Anticommutation bounds for the Kitaev model in a field on a 13-site fragment of the honeycomb lattice

With Pauli matrices X, Y, Z on 13 sites, H is the sum of
XᵢXⱼ on i–j = 1–2, 3–4, 5–8, 7–10, 11–13
3YᵢYⱼ on i–j = 4–7, 6–9, 8–11, 10–12
ZᵢZⱼ on i–j = 1–4, 2–5, 3–6, 7–8, 9–10, 12–13
−Zᵢ on every site
Bound its lowest eigenvalue E₀.

Bounds, including those on the stars' eigenvalues, are rounded outwards (lower ones down, upper ones up). Percentages come from the printed bounds.

The 28 terms alone give E₀ ≥ −24×1 − 4×3 = −36. If strings P anticommute in pairs, (Σ cP)² = Σ c². Split H into such groups, and add up their minima:
  X₁X₂ − Z₁ ≥ −√2
  X₃X₄ + 3Y₄Y₇ + Z₁Z₄ ≥ −√11
  X₅X₈ + 3Y₈Y₁₁ − Z₈ ≥ −√11
  X₇X₁₀ + 3Y₁₀Y₁₂ − Z₁₀ ≥ −√11
  X₁₁X₁₃ − Z₁₃ ≥ −√2
  3Y₆Y₉ − Z₆ ≥ −√10
  the 13 terms left, one by one, ≥ −13
So E₀ ≥ −2×√2 − 3×√11 − √10 − 13×1 ≥ −28.941.

Halving some terms between two groups does better:
  0.5X₁X₂ + Z₂Z₅ ≥ −√1.25
  0.5X₁X₂ − Z₁ ≥ −√1.25
  0.5X₃X₄ + 1.5Y₄Y₇ + Z₁Z₄ ≥ −√3.5
  0.5X₃X₄ + 1.5Y₄Y₇ − Z₄ ≥ −√3.5
  0.5X₅X₈ + 1.5Y₈Y₁₁ − Z₈ ≥ −√3.5
  0.5X₅X₈ − Z₅ ≥ −√1.25
  0.5X₇X₁₀ + 1.5Y₁₀Y₁₂ + Z₉Z₁₀ ≥ −√3.5
  0.5X₇X₁₀ + 1.5Y₁₀Y₁₂ − Z₁₀ ≥ −√3.5
  0.5X₁₁X₁₃ + 1.5Y₈Y₁₁ − Z₁₁ ≥ −√3.5
  0.5X₁₁X₁₃ + Z₁₂Z₁₃ ≥ −√1.25
  1.5Y₆Y₉ + Z₃Z₆ ≥ −√3.25
  1.5Y₆Y₉ − Z₉ ≥ −√3.25
  the 7 terms left, one by one, ≥ −7
So E₀ ≥ −4×√1.25 − 6×√3.5 − 2×√3.25 − 7×1 ≥ −26.303.

Or split H into stars, each with the field on a site and half of each of its bonds. Their lowest eigenvalues are at least −1.582 for {1,2,3,5,13}, −2.18 for {4,7,8,10}, −2.122 for {6,9,12} and −1.871 for {11}, so E₀ ≥ −24.867.

From above, take a stabilizer state with Z₁ = Z₂ = Z₃ = Z₁₃ = +1 and Y₄Y₇ = Y₆Y₉ = Y₈Y₁₁ = Y₁₀Y₁₂ = Z₂Z₅ = −1. Then Z₅ = Z₂Z₅·Z₂ = −1 (frustrated). The other 18 terms average 0, as each anticommutes with one of these (X₁X₂ with Z₁, X₃X₄ with Z₃, X₅X₈ with Y₈Y₁₁, X₇X₁₀ with Y₄Y₇, X₁₁X₁₃ with Z₁₃, Z₁Z₄ with Y₄Y₇, Z₃Z₆ with Y₆Y₉, Z₇Z₈ with Y₄Y₇, …). So E₀ ≤ −4×3 − 5×1 + 1 = −16.

A Lanczos vector on 8192 states certifies E₀ ≤ −18.18028. Relative to that upper bound, the groups are 45% off, the stars 37% and the stabilizer state 12%. A moment bound minimizes ⟨H⟩ requiring only ⟨O†O⟩ ≥ 0, for O in the span of 1 and:
  the 39 single Paulis (127 moments after symmetry): E₀ ≥ −24.496, 35% off
  the 28 terms, knowing only which anticommute (Lovász): E₀ ≥ −24.462, 35% off
  the terms, with their true products (349 moments): E₀ ≥ −18.634, 2.5% off
  + all strings on a site or bond (1223 moments, 0.7 s): E₀ ≥ −18.325, 0.80% off
  + products of touching terms (1609 moments, 2 s): E₀ ≥ −18.206, 0.14% off

Uncertified means of each type of term:
term | Lovász | last relaxation | a ground state
XX | −0.293 | −0.410 | −0.400
YY | −0.662 | −0.885 | −0.888
ZZ | −0.765 | 0.109 | 0.134
Z | 0.804 | 0.476 | 0.486